A moment hierarchy for spins 1/2 on a polyhedron of 4 triangles, 8 quadrilaterals and 6 hexagons

All 24 sites have spin s = 1/2. H = Σ J Sᵢ·Sⱼ over 40 bonds:
J = 1 on the path 1–2–…–24, 1–9, 1–21, 2–18, 3–5, 3–7, 4–18, 6–14, 6–16, 8–12, 9–11, 10–21, 12–24, 13–23, 15–17, 15–19, 20–23, 22–24
It has 1.7×10⁷ states and 8 site symmetries. Enclose its ground-state energy E₀.

Bounds are rounded outwards (lower ones down, upper ones up). Gaps and percentages come from the printed bounds.

Luttinger–Tisza. As a matrix, J + diag(μ) ⪰ 0 for μ = 2.93 on {1,2,7,8,13,14,19,20}, 3.3 on {3,9,15,23}, 1.72 on {4,5,10,11,16,17,22,24} and 3.86 on {6,12,18,21}. Then H + ½Σ μSᵢ² is a sum of squares, and E₀ ≥ −½Σ μ s(s+1) = −½(8×2.93×0.75 + 4×3.3×0.75 + 8×1.72×0.75 + 4×3.86×0.75) ≥ −24.690. With s² instead, unentangled states have ⟨H⟩ ≥ −8.230.

Or split H into solvable pieces and their symmetry images, and add up the minima. S(A) sums the spins on the sites A:
  S₆·S(5,7,14,16) ≥ −(1/2)×(2 + 1) = −1.5; likewise S₁₂·S(8,11,13,24), S₁₈·S(2,4,17,19) and S₂₁·S(1,10,20,22)
  0.5 S₁·S(2,9) ≥ −0.5×(1/2)×(1 + 1) = −0.5 [8 images]
  0.5 S₃·S(2,7) ≥ −0.5×(1/2)×(1 + 1) = −0.5; likewise S₉·S(1,8), S₁₅·S(14,19) and S₂₃·S(13,20)
  0.5 S(3,4,5)² ≥ 0.5×(1/2)×(3/2) = 0.375; likewise S(9,10,11)², S(15,16,17)² and S(22,23,24)²
Pairs in several pieces get their full J: 2×0.5 = 1 on 1–2, 1–9 (and pairs equivalent by symmetry). Subtract the squares' s(s+1) terms, 6×0.75 = 4.5. So E₀ ≥ −4×1.5 − 8×0.5 − 4×0.5 + 4×0.375 − 4.5 = −15. Luttinger–Tisza's optimum would make S₆·S(5,7,14,16) ≈ −2.9, below its minimum.

Singlets on 1–2, 3–7, 4–5, 6–16, 8–12, 9–11, 10–21, 13–23, 14–15, 17–18, 19–20, 22–24 give E₀ ≤ −12×0.75 = −9.

Matrix-product states of spin 0 keeping 10, 30, 100 and 300 multiplets (6 s) certify E₀ ≤ −12.402, −12.538, −12.546 and −12.546. From below, minimize ⟨H⟩ over moments that obey ⟨O†O⟩ ≥ 0 for O in a growing span of operators, and two commutator conditions that any ground state meets. Quadratics are Sᵢ·Sⱼ, Sᵢ×Sⱼ and the symmetric traceless tensors SᵢᵃSⱼᵇ. Gaps are relative to the best trial energy, −12.546:
  the identity and the 24 spins, which is Luttinger–Tisza with the best μ (46 moments, <0.1 s): E₀ ≥ −24.633, gap 96.3%
  + quadratics on the 40 bonds (349 moments, 0.3 s): E₀ ≥ −13.666, gap 8.9%
  + quadratics on 108 pairs within distance 2 (1782 moments, 4 s): E₀ ≥ −13.293, gap 6.0%
  + ⟨[H, Sᵢ·Sⱼ×Sₖ]⟩ = 0 on connected sites (1782 moments, 5 s): E₀ ≥ −13.286, gap 5.9%
  + ⟨[O†, [H, O]]⟩ ≥ 0 on bonds (1782 moments, 5 s): E₀ ≥ −13.148, gap 4.8%
So −0.5479 ≤ E₀/24 ≤ −0.5227. Entanglement gains at least −8.23 + 12.546 = 4.316, and the enclosure's width, 0.602, is 14% of that.

The quadratics gain 11.34 in reaching −13.293. That bound falls to −13.379 (under 1% of the gain lost) without Sᵢ·Sⱼ, falls to −13.594 (3% of the gain lost) without Sᵢ×Sⱼ and falls to −13.296 (under 1% of the gain lost) without the tensors.

Uncertified mean ⟨Sᵢ·Sⱼ⟩ in the last relaxation (trial state in brackets), for 68 of the 276 pairs:
  distance 1: −0.425 (−0.407) on 4 pairs like 1–2, −0.402 (−0.406) on 8 pairs like 1–9, −0.287 (−0.251) on 8 pairs like 1–21, −0.177 (−0.139) on 8 pairs like 3–4, −0.327 (−0.349) on 4 pairs like 4–5, −0.401 (−0.395) on 8 pairs like 4–18
  distance 2: 0.190 (0.187) on 8 pairs like 1–3
  distance 3: −0.147 (−0.089) on 8 pairs like 1–4
  distance 4: 0.077 (0.072) on 8 pairs like 1–6
  distance 5: −0.155 (−0.097) on 4 pairs like 1–14
The pieces' gap of 20% arises as the trial state's unrounded correlations give S₆·S(5,7,14,16) ≈ −1.29 against −1.5, 0.5 S₁·S(2,9) ≈ −0.41 against −0.5, 0.5 S₃·S(2,7) ≈ −0.41 against −0.5 and 0.5 S(3,4,5)² ≈ 0.50 against 0.375.

With ⟨H⟩ at most the trial energy, quadratics and commutators certify that in any ground state ⟨Sᵢ·Sⱼ⟩, averaged over the 8 pairs like 3–4, is in [−0.41, −0.014], out of [−0.75, 0.25]. Likewise S(S+1) ≤ 10.6, so the total spin is at most 2.